Ground state of a quantum graph with one independent loop and five Dirichlet ends

The wires are AB, AI, BC, BD, CE, DF, EG, FH, FI, HJ, HK, AO, CO, DO, EO, IO of length 1. On each, the Hamiltonian is −d²/dx². At an end marked O, ψ = 0. At the vertices A to K, ψ is continuous and its outgoing slopes add up to zero. Bound the lowest level λ₁.

Bounds are rounded outwards (lower ones down, upper ones up), and the tabulated energies are rounded up. Gaps come from the printed bounds.

The total length is 16, and cutting EG, FH, HJ or HK would isolate a part from O, so rearrangement onto an interval with one free end gives λ₁ ≥ π²/1024 ≥ 0.00963.

The torsion function w solves −w″ = 1. Its vertex values, named after the vertices, obey Σ(own − neighbour's)/ℓ = Σℓ/2, summed over a vertex's wires, of lengths ℓ:

6A − 2B − 2I = 3
−2A + 6B − 2C − 2D = 3
−2B + 6C − 2E = 3
−2B + 6D − 2F = 3
−2C + 6E − 2G = 3
−2D + 6F − 2H − 2I = 3
−2E + 2G = 1
−2F + 6H − 2J − 2K = 3
−2A − 2F + 6I = 3
−2H + 2J = 1
−2H + 2K = 1

So (A, B, C, D, E, F, G, H, I, J, K) = (351, 435, 308, 445, 288, 699, 355, 1034, 417, 1101, 1101)/134.

wire | ℓ | w, with x from the first end | maximum | ∫w | ∫w²
AB | 1 | 351/134 + 151x/134 − x²/2 | 3.246 at B | 3.0162 | 9.13
AI | 1 | 351/134 + 133x/134 − x²/2 | 3.112 at x = 133/134 | 2.9490 | 8.72
BC | 1 | 435/134 − 30x/67 − x²/2 | 3.246 at B | 2.8557 | 8.23
BD | 1 | 435/134 + 77x/134 − x²/2 | 3.411 at x = 77/134 | 3.3669 | 11.34
CE | 1 | 154/67 + 47x/134 − x²/2 | 2.360 at x = 47/134 | 2.3072 | 5.33
DF | 1 | 445/134 + 321x/134 − x²/2 | 5.216 at F | 4.3520 | 19.24
EG | 1 | 144/67 + x − x²/2 | 2.649 at G | 2.4826 | 6.19
FH | 1 | 699/134 + 3x − x²/2 | 7.716 at H | 6.5498 | 43.42
FI | 1 | 699/134 − 215x/134 − x²/2 | 5.216 at F | 4.2475 | 18.41
HJ | 1 | 517/67 + x − x²/2 | 8.216 at J | 8.0498 | 64.82
HK | 1 | 517/67 + x − x²/2 | 8.216 at K | 8.0498 | 64.82
AO | 1 | 351/134 − 142x/67 − x²/2 | 2.619 at A | 1.3930 | 2.51
CO | 1 | 154/67 − 241x/134 − x²/2 | 2.299 at C | 1.2326 | 1.96
DO | 1 | 445/134 − 189x/67 − x²/2 | 3.321 at D | 1.7438 | 3.96
EO | 1 | 144/67 − 221x/134 − x²/2 | 2.149 at E | 1.1580 | 1.73
IO | 1 | 417/134 − 175x/67 − x²/2 | 3.112 at I | 1.6393 | 3.50

For a positive function, the least value of −w″/w is a lower bound (Barta), so λ₁ ≥ 1/max w ≥ 0.1217. As a trial state, w gives λ₁ ≤ ∫w/∫w² ≈ 55.39/273.3, at most 0.2027.

Grounding one more vertex (ψ = 0 there) gives a lowest level of at most λ₂. The new torsion function peaks at 7.237 for A, 219/31 for B, 47/6 for C, 6.049 for D, 8.075 for E, 3 for F, 8.149 for G, 2.478 for H, 216/35 for I, 2.886 for J and 2.886 for K. With H grounded it has A = 167/90, B = 43/18, C = 88/45, D = 167/90, E = 89/45, F = 151/90, G = 223/90, I = 151/90, J = 1/2, K = 1/2 and peaks at G, so Barta gives λ₂ ≥ 0.403.

With more digits, the energy of w is 55.3930/273.305 ≈ 0.202678, and its variance is 16/273.305 − 0.202678² ≈ 0.017464. Temple's bound is 0.202678 − 0.017464/(0.403 − 0.202678), so λ₁ ≥ 0.1154, no better than Barta's 0.1217. Each further step solves −v″ = w and replaces w by v. The table gives its energy and variance, and Temple's bound both with λ₂ ≥ 0.403 and with λ₂ ≥ 0.56, which an exact count of levels proves.

step | upper | variance | lower, with 0.403 | with 0.56 | smaller gap/upper | time so far
1 | 0.20268 | 0.017464 | 0.1154 | 0.1538 | 24% | <1 ms
2 | 0.174843 | 0.0011723 | 0.1697 | 0.1717 | 1.8% | 3 ms
3 | 0.17212 | 0.00011 | 0.17164 | 0.17183 | 0.17% | 5 ms
4 | 0.17186366 | 1.0325×10⁻⁵ | 0.171818 | 0.171837 | 0.016% | 8 ms